Cf²⁴⁺ with a weaker or stronger exclusion principle

The californium ion Cf²⁴⁺ has 74 electrons and a fixed nucleus, with H = Σᵢ(−½∇ᵢ² − 98/rᵢ) + W (continuum, nonrelativistic, atomic units), where W sums 1/rᵢⱼ over 2701 pairs. Suppose that the electrons were fermions with g spin states: g = 2 is the real case, and g = 74 has the same lowest energy as bosons. Bound the lowest energy E(g) for g = 1, 2, 4, 5, 12 and 74.

Bounds on energies and on their ratios are rounded outwards (lower ones down, upper ones up). Gaps and percentages come from the printed numbers.

Without W, shell n holds gn² particles at −4802/n²:

g | shell populations | Σ 1/(2n²) | E(g) ≥
1 | 1, 4, 9, 16, 25, 19 | 199/72 | −26545
2 | 2, 8, 18, 32, 14 | 107/25 | −41106
4 | 4, 16, 36, 18 | 105/16 | −63027
5 | 5, 20, 45, 4 | 61/8 | −73231
12 | 12, 48, 14 | 115/9 | −122718
74 | 74 | 37 | −355348

Smearing the 74 electrons to Gaussians of width s lowers their repulsion, and their difference from a screening charge (charges q shaped like exp(−r²/a²)) has a positive Coulomb energy. Dropping that square gives Onsager's inequality W ≥ Σᵢu(rᵢ) − D, with u(r) = maxₛ[Σq erf(r/√(a² + s²))/r − 1/(√(2π)s)] and D = ΣΣqq′/√(π(a² + a′²)). That leaves independent electrons, whose lowest levels we add up. This holds for every g, with g(2l + 1) places in each level of −½∇² − 98/r + u.

For g = 1, (q, a) = (2.9, 0.03), (10.9, 0.1), (27.6, 0.28), (32.4, 0.7) gives D ≤ 6126.82 and, per electron, the lower bounds 1s −4454.28, 2s −900.77, 2p³ −890.26, 3s −293.06, 3p³ −286.62, 3d⁵ −273.95, 4s −112.41, 4p³ −108.65, 4d⁵ −101.29, 4f⁷ −90.72, 5s −48.26, 5p³ −46.15, 5d⁵ −42.06, 5f⁷ −36.21, 5g⁹ −28.83, 6s −23.98, 6p³ −22.88, 6d⁵ −20.78, 6f⁷ −17.87, 6g³ −14.44, so E(1) ≥ −13403.23 − 6126.82 ≥ −19531. Hartree–Fock for 1s 2s 2p³ 3s 3p³ 3d⁵ 4s 4p³ 4d⁵ 4f⁷ 5s 5p³ 5d⁵ 5f⁷ 5g⁹ 6s 6p³ 6d⁵ 6f⁷ 6g³ gives E(1) ≤ −19323.

For g = 2, (q, a) = (3.3, 0.02), (13.2, 0.071), (32.2, 0.21), (25, 0.49) gives D ≤ 9718.88 (the unrounded sum of self-energies near 217, 979, 1970, 509 and cross terms near 666, 568, 190, 2164, 752, 1704) and, per electron, the lower bounds 1s² −4264.28, 2s² −773.81, 2p⁶ −752.92, 3s² −218.18, 3p⁶ −207.43, 3d¹⁰ −186.85, 4s² −74.08, 4p⁶ −68.89, 4d¹⁰ −59.04, 4f¹⁴ −45.33, 5s² −32.25, 5p⁶ −29.98, 5d⁶ −25.84, so E(2) ≥ −20329.08 − 9718.88 ≥ −30048. Hartree–Fock for [Xe] 4f¹⁴ 5d⁶ gives E(2) ≤ −29607.

For g = 4, (q, a) = (2.9, 0.012), (12.4, 0.042), (34.8, 0.13), (23.5, 0.34) gives D ≤ 15190.76 and, per electron, the lower bounds 1s⁴ −3994.11, 2s⁴ −621.83, 2p¹² −584.72, 3s⁴ −148.93, 3p¹² −133.62, 3d²⁰ −105.13, 4s⁴ −51.23, 4p¹² −45.74, 4d² −36.22, so E(4) ≥ −30608.40 − 15190.76 ≥ −45800. Hartree–Fock for 1s⁴ 2s⁴ 2p¹² 3s⁴ 3p¹² 3d²⁰ 4s⁴ 4p¹² 4d² gives E(4) ≤ −44969.

For g = 5, (q, a) = (3.9, 0.012), (15.6, 0.044), (40.3, 0.14), (14.1, 0.29) gives D ≤ 18266.05 and, per electron, the lower bounds 1s⁵ −3872.18, 2s⁵ −557.78, 2p¹⁵ −514.09, 3s⁵ −120.88, 3p¹⁵ −104.56, 3d²⁵ −74.68, 4s⁴ −43.34, so E(5) ≥ −34074.31 − 18266.05 ≥ −52341. Hartree–Fock for 1s⁵ 2s⁵ 2p¹⁵ 3s⁵ 3p¹⁵ 3d²⁵ 4s⁴ gives E(5) ≤ −51317.

For g = 12, (q, a) = (4.6, 0.0084), (7.6, 0.019), (41.6, 0.06), (19.8, 0.19) gives D ≤ 31773.06 and, per electron, the lower bounds 1s¹² −3321.93, 2s¹² −351.41, 2p³⁶ −279.09, 3s¹² −82.20, 3p² −66.01, so E(12) ≥ −55245.74 − 31773.06 ≥ −87019. Hartree–Fock for 1s¹² 2s¹² 2p³⁶ 3s¹² 3p² gives E(12) ≤ −84972.

For g = 74, (q, a) = (1.5, 0.004), (17.1, 0.0091), (39.6, 0.018), (15.7, 0.035) gives D ≤ 121995.14 (the unrounded sum of self-energies near 224, 12819, 34756, 2810 and cross terms near 2912, 3635, 754, 37884, 8377, 17825) and, per electron, the lower bounds 1s⁷⁴ −1327.05, so E(74) ≥ −98201.70 − 121995.14 ≥ −220197. Hartree–Fock for 1s⁷⁴ gives E(74) ≤ −212030. By hand, 74 copies of exp(−ζr) with ζ = 98 − 5 × 73/16 = 75.1875 give −74ζ²/2 ≤ −209166.

Each gap, split by evaluating the steps in the determinant, against its exchange and self-interaction energy X (uncertified):

g | gap | gap/upper bound's size | smearing loss | dropped square | the rest | X | gap/X
1 | 208 | 1.1% | 76 | 129 | 3 | 361 | 0.58
2 | 441 | 1.5% | 192 | 246 | 3 | 456 | 0.97
4 | 831 | 1.8% | 371 | 454 | 6 | 575 | 1.4
5 | 1024 | 2.0% | 454 | 564 | 6 | 630 | 1.6
12 | 2047 | 2.4% | 873 | 1161 | 13 | 844 | 2.4
74 | 8167 | 3.9% | 3150 | 4954 | 63 | 1655 | 4.9

Thomas–Fermi theory would make E proportional to g^(2/3), which ratios of the bounds can test.

g | (g/2)^(2/3) | E(g)/E(2), certified | that scaling is
1 | 0.630 | 0.643 to 0.660 | too small
4 | 1.587 | 1.496 to 1.547 | too large
5 | 1.842 | 1.707 to 1.768 | too large
12 | 3.302 | 2.827 to 2.940 | too large
74 | 11.104 | 7.056 to 7.438 | too large

So the exclusion principle costs Cf²⁴⁺ between 181982 and 190590 hartree.